An electron in a hard sphere with an electric field and a magnetic field

In atomic units and without spin, H = ½(p + A)² + 10z, with A = 5(−y, x, 0), in the continuum ball r < 1, with ψ = 0 at its wall. Enclose E, the lowest level with L_z = 0. Levels are counted within that sector.

Bounds are rounded outwards (lower ones and floors down, upper ones up). Gaps come from the printed numbers.

Split off U = 10z + 12.5(x² + y²), which is at least −10 in the ball. The rest, including 5L_z, separates, and local energies bound its first levels:
level | orbital | at least | with U = −10
1 | 1s | 4.93 | −5.07
2 | 2p | 10.09 | 0.09
3 | 3d | 16.60 | 6.60
4 | 2s | 19.73 | 9.73
5 | 4f | 24.41 | 14.41

Try f = (1 − r)Y(0, 0), where Y(ℓ, m) are normalized spherical harmonics with Condon–Shortley signs.
  zY(0, 0) = r[(√3/3)Y(1, 0)], and ⟨r⟩ = 1/2.
  (x² + y²)Y(0, 0) = r²[(2/3)Y(0, 0) − (2√5/15)Y(2, 0)], and ⟨r²⟩ = 2/7.
With ⟨½p²⟩ = 5, E ≤ 5 + 50/21 ≤ 7.39, and the variance is 19.97. Temple's bound E ≥ ⟨H⟩ − variance/(ρ − ⟨H⟩) needs a floor ρ under level 2 but above ⟨H⟩, and 0.09 is too low.

To raise it, replace U by sU − 10(1 − s), so that every level rises with s. A floor ρ for one level then stays valid at larger s. There, each negative root of (H − ρ)v = μ(H − ρ)²v in a basis gives a floor ρ + 1/μ for one of the levels below (Lehmann). With 105 polynomials, and each s chosen beforehand from their Ritz values:
s | floor used | new floors, from level 1 | seconds, given the matrices
0.35 | 14.41 for level 5 | −1.01, 4.23, 10.96, 14.16 | 0.007
0.55 | 14.16 for level 4 | 1.07, 6.59, 13.41 | 0.006
1 | 13.41 for level 3 | 5.21, 11.81 | 0.005
With ρ = 11.81 as the floor for level 2, the single function f gives E ≥ 7.381 − 19.97/4.429 ≥ 2.8. Two orthogonal functions, each normalized, do better:
function | row of H | row of H² | coefficient
(1 − r)Y(0, 0) | 7.381, 3.086 | 74.44, 61.46 | 5
r(1 − r)Y(1, 0) | 3.086, 12.583 | 61.46, 222.58 | −1
That mixture has ⟨H⟩ ≈ 166.248/26 ≈ 6.394, ⟨H²⟩ ≈ 1468.98/26 ≈ 56.50 and variance 15.6, so 3.5 ≤ E ≤ 6.4.

Lehmann's lower bound is Temple's for the best mixture. Here it and Ritz's upper bound use polynomials in r, x, y and z that vanish at the wall, and Δ ≈ 6.60 is the distance to level 2.
degree | functions | Lehmann from 11.81 | Ritz | gap/Δ | seconds, given the matrices
1 | 1 | 2.8 | 7.4 | 0.70 | 0.004
2 | 3 | 3.8 | 6.0 | 0.33 | 0.003
3 | 6 | 4.96 | 5.38 | 0.064 | 0.004
4 | 10 | 5.199 | 5.238 | 0.0059 | 0.004
5 | 15 | 5.2100 | 5.2164 | 9.7e-4 | 0.004
7 | 28 | 5.21347 | 5.21366 | 2.9e-5 | 0.004
9 | 45 | 5.2136356 | 5.2136376 | 3.0e-7 | 0.006
The first floor, 0.09, is below E itself.

The best function has ⟨z⟩ ≈ −0.323 (f has 0) and ⟨x² + y²⟩ ≈ 0.137 (f has 0.190), and its largest weights are 0.7175 on Y(0, 0), 0.2377 on Y(1, 0), 0.0405 on Y(2, 0), 0.0040 on Y(3, 0) and 3.0e-4 on Y(4, 0) (uncertified).

Scaling the applied fields:
factor | steps in s | level 2's floor before | after | lower | upper
0.1 | 1 | 9.09 | 10.11 | 4.9401 | 4.9402
0.3 | 1 | 7.09 | 10.26 | 4.9803 | 4.9804
0.7 | 2 | 3.09 | 10.97 | 5.1243 | 5.1244
1 | 3 | 0.09 | 11.81 | 5.2136 | 5.2137
1.3 | 4 | −2.91 | 12.78 | 5.2403 | 5.2404